Casimir bounds for a Heisenberg magnet on a graph of eleven sites and 18 bonds

Site i has spin sᵢ and spin vector Sᵢ (ħ = 1). Enclose the lowest eigenvalue E₀ of
  (a) H = S₁·S₂ + S₁·S₃ + S₂·S₃ + S₂·S₄ + S₃·S₅ + S₃·S₆ + S₃·S₇ + S₄·S₆ + S₄·S₇ + S₄·S₈ + S₄·S₉ + S₅·S₁₀ + S₅·S₁₁ + S₆·S₁₁ + S₇·S₁₁ + S₈·S₉ + S₉·S₁₁ + S₁₀·S₁₁, with all spins 1/2
  (b) H = S₁·S₂ + S₁·S₃ + S₂·S₃ + S₂·S₄ + S₃·S₅ + S₃·S₆ + S₃·S₇ + S₄·S₆ + S₄·S₇ + S₄·S₈ + S₄·S₉ + S₅·S₁₀ + S₅·S₁₁ + S₆·S₁₁ + S₇·S₁₁ + S₈·S₉ + S₉·S₁₁ + S₁₀·S₁₁, with spin 1/2 on sites 1, 2, 3, 4, 5, 8, 9, 10 and 11; 5/2 on sites 6 and 7
  (c) H = 2S₁·S₂ + 2S₁·S₃ + S₂·S₃ + S₂·S₄ + S₃·S₅ + 2S₃·S₆ + 2S₃·S₇ + 2S₄·S₆ + 2S₄·S₇ + 2S₄·S₈ + S₄·S₉ + 2S₅·S₁₀ + S₅·S₁₁ + 2S₆·S₁₁ + 2S₇·S₁₁ + 2S₈·S₉ + S₉·S₁₁ + 2S₁₀·S₁₁, with spin 1/2 on sites 1, 2, 3, 4, 5, 8, 9, 10 and 11; 3/2 on sites 6 and 7

Bounds are rounded outwards (lower ones down, upper ones up). Percentages come from the rounded numbers as printed.

(a) Giving each term its own lowest eigenvalue, E₀ ≥ −27/2. Larger blocks can do better, and the addition of angular momenta solves some of them.

If the spins of two groups of sites add up to p ≥ q, the scalar product of their spin vectors is at least −q(p + 1). Allowing stars (a site with some of its neighbours), write H as the sum of the left sides in
  (1/2)S₁·(S₂ + S₃) ≥ −(1/2)·(1/2)·2 = −1/2
  (1/2)S₂·(S₁ + S₃ + S₄) ≥ −(1/2)·(1/2)·(5/2) = −5/8
  (1/2)S₃·(S₁ + S₂ + S₅ + S₆ + S₇) ≥ −(1/2)·(1/2)·(7/2) = −7/8
  (1/2)S₄·(S₂ + S₆ + S₇ + S₈ + S₉) ≥ −7/8
  (1/2)S₅·(S₃ + S₁₀ + S₁₁) ≥ −5/8
  (1/2)S₆·(S₃ + S₄ + S₁₁) ≥ −5/8
  (1/2)S₇·(S₃ + S₄ + S₁₁) ≥ −5/8
  (1/2)S₈·(S₄ + S₉) ≥ −1/2
  (1/2)S₉·(S₄ + S₈ + S₁₁) ≥ −5/8
  (1/2)S₁₀·(S₅ + S₁₁) ≥ −1/2
  (1/2)S₁₁·(S₅ + S₆ + S₇ + S₉ + S₁₀) ≥ −7/8
The shared terms add up: 1/2 + 1/2 = 1 for S₁·S₂, S₁·S₃, S₂·S₃, S₂·S₄, S₃·S₅, S₃·S₆, S₃·S₇, S₄·S₆, S₄·S₇, S₄·S₈, S₄·S₉, S₅·S₁₀, S₅·S₁₁, S₆·S₁₁, S₇·S₁₁, S₈·S₉, S₉·S₁₁, S₁₀·S₁₁. So E₀ ≥ −29/4 = −7.25.

Over all pairs of a group with total spin S, Σ Sᵢ·Sⱼ = [S(S+1) − Σ sᵢ(sᵢ+1)]/2. Allowing fully connected groups, write H as the sum of the left sides in
  S₃·(S₅ + S₆ + S₇) ≥ −(1/2)·(5/2) = −5/4
  S₄·(S₂ + S₆ + S₇) ≥ −5/4
  S₁₁·(S₆ + S₇ + S₉) ≥ −5/4
  S₁·S₂ + S₁·S₃ + S₂·S₃ ≥ (3/4 − 3·(3/4))/2 = −3/4
  S₄·S₈ + S₄·S₉ + S₈·S₉ ≥ −3/4
  S₅·S₁₀ + S₅·S₁₁ + S₁₀·S₁₁ ≥ −3/4
So E₀ ≥ −6. Allowing bipartite blocks (two groups with every bond between them) gains nothing.

For an upper bound, take the state with
  S₃ + S₄ + S₁₁ (spin 3/2) and S₂ + S₆ + S₇ (spin 3/2) coupled to spin 0, with scalar product −15/4
  the singlets S₅·S₁₀ = S₈·S₉ = −3/4
  S₁ᶻ = 1/2
In a group of sites at its largest spin p, Sᵢ acts as sᵢ/p times the group's spin, and an inner bond gives sᵢsⱼ. A bond between separate factors of the state gives ⟨Sᵢᶻ⟩⟨Sⱼᶻ⟩. This gives ⟨H⟩ = −5/12 − 5/12 − 5/12 − 5/12 − 5/12 − 5/12 − 3/4 − 5/12 − 5/12 − 3/4 = −29/6 ≤ −4.8333.

Hence −6 ≤ E₀ ≤ −4.8333, a gap of 24% of the trial energy's depth below the spectrum's mean (at 0). Numerically (uncertified) E₀ ≈ −5.2554, so the lower bound has 64% of the slack.

(b) Term by term, E₀ ≥ −39/2.

Allowing stars, write H as the sum of the left sides in
  S₁·S₂ ≥ −(1/2)·(3/2) = −3/4
  S₅·S₁₀ ≥ −3/4
  S₈·S₉ ≥ −3/4
  S₃·(S₁ + S₂ + S₅ + S₆ + S₇) ≥ −(1/2)·(15/2) = −15/4
  S₄·(S₂ + S₆ + S₇ + S₈ + S₉) ≥ −15/4
  S₁₁·(S₅ + S₆ + S₇ + S₉ + S₁₀) ≥ −15/4
So E₀ ≥ −27/2 = −13.5.

Allowing fully connected groups, write H as the sum of the left sides in
  S₃·(S₅ + S₆ + S₇) ≥ −(1/2)·(13/2) = −13/4
  S₄·(S₂ + S₆ + S₇) ≥ −13/4
  S₁₁·(S₆ + S₇ + S₉) ≥ −13/4
  S₁·S₂ + S₁·S₃ + S₂·S₃ ≥ −3/4
  S₄·S₈ + S₄·S₉ + S₈·S₉ ≥ −3/4
  S₅·S₁₀ + S₅·S₁₁ + S₁₀·S₁₁ ≥ −3/4
So E₀ ≥ −12. Allowing bipartite blocks gains nothing.

For an upper bound, take the state with
  S₆ + S₇ (spin 5) and S₃ + S₄ + S₁₁ (spin 3/2) coupled to spin 7/2 up, with scalar product −9 and ⟨S₃ᶻ⟩ = ⟨S₄ᶻ⟩ = ⟨S₁₁ᶻ⟩ = −7/18, ⟨S₆ᶻ⟩ = ⟨S₇ᶻ⟩ = 7/3
  the singlets S₁·S₂ = S₅·S₁₀ = S₈·S₉ = −3/4
The moments follow from a rule: if spins p and q are coupled to total spin S with Sᶻ = S, the first has the mean z component [S(S+1) + p(p+1) − q(q+1)]/(2S + 2). This gives ⟨H⟩ = −3/4 − 3/2 − 3/2 − 3/2 − 3/2 − 3/4 − 3/2 − 3/2 − 3/4 = −45/4 = −11.25.

Hence −12 ≤ E₀ ≤ −11.25, a gap of 6.7% of the trial energy's depth below the spectrum's mean (at 0). Numerically E₀ ≈ −11.4744, so the lower bound has 70% of the slack.

(c) Term by term, E₀ ≥ −57/2.

Allowing stars, write H as the sum of the left sides in
  2S₁·S₂ ≥ −2·(1/2)·(3/2) = −3/2
  2S₅·S₁₀ ≥ −3/2
  2S₈·S₉ ≥ −3/2
  S₃·(S₁ + S₆ + S₇) ≥ −(1/2)·(9/2) = −9/4
  S₃·(S₁ + S₂ + S₅ + S₆ + S₇) ≥ −(1/2)·(11/2) = −11/4
  S₄·(S₆ + S₇ + S₈) ≥ −9/4
  S₄·(S₂ + S₆ + S₇ + S₈ + S₉) ≥ −11/4
  S₁₁·(S₆ + S₇ + S₁₀) ≥ −9/4
  S₁₁·(S₅ + S₆ + S₇ + S₉ + S₁₀) ≥ −11/4
Here 1 + 1 = 2 for S₁·S₃, S₃·S₆, S₃·S₇, S₄·S₆, S₄·S₇, S₄·S₈, S₆·S₁₁, S₇·S₁₁, S₁₀·S₁₁. So E₀ ≥ −39/2 = −19.5.

Allowing fully connected groups, write H as the sum of the left sides in
  S₁·S₂ ≥ −3/4
  S₅·S₁₀ ≥ −3/4
  S₈·S₉ ≥ −3/4
  S₃·(S₆ + S₇) ≥ −(1/2)·4 = −2
  S₃·(S₁ + S₅ + S₆ + S₇) ≥ −(1/2)·5 = −5/2
  S₄·(S₆ + S₇) ≥ −2
  S₄·(S₂ + S₆ + S₇ + S₈) ≥ −5/2
  S₁₁·(S₆ + S₇) ≥ −2
  S₁₁·(S₆ + S₇ + S₉ + S₁₀) ≥ −5/2
  S₁·S₂ + S₁·S₃ + S₂·S₃ ≥ −3/4
  S₄·S₈ + S₄·S₉ + S₈·S₉ ≥ −3/4
  S₅·S₁₀ + S₅·S₁₁ + S₁₀·S₁₁ ≥ −3/4
Here 1 + 1 = 2 for S₁·S₂, S₅·S₁₀, S₈·S₉, S₃·S₆, S₃·S₇, S₁·S₃, S₄·S₆, S₄·S₇, S₄·S₈, S₆·S₁₁, S₇·S₁₁, S₁₀·S₁₁. So E₀ ≥ −18. Allowing bipartite blocks gains nothing.

For an upper bound, take the state with
  S₆ + S₇ (spin 3) and S₃ + S₄ + S₁₁ (spin 3/2) coupled to spin 3/2 up, with scalar product −6 and ⟨S₃ᶻ⟩ = ⟨S₄ᶻ⟩ = ⟨S₁₁ᶻ⟩ = −3/10, ⟨S₆ᶻ⟩ = ⟨S₇ᶻ⟩ = 6/5
  the singlets S₁·S₂ = S₅·S₁₀ = S₈·S₉ = −3/4
This gives ⟨H⟩ = 2·(−3/4) + 2·(−1) + 2·(−1) + 2·(−1) + 2·(−1) + 2·(−3/4) + 2·(−1) + 2·(−1) + 2·(−3/4) = −33/2 = −16.5.

Hence −18 ≤ E₀ ≤ −16.5, a gap of 9.1% of the trial energy's depth below the spectrum's mean (at 0). Numerically E₀ ≈ −16.5762, so the lower bound has 95% of the slack.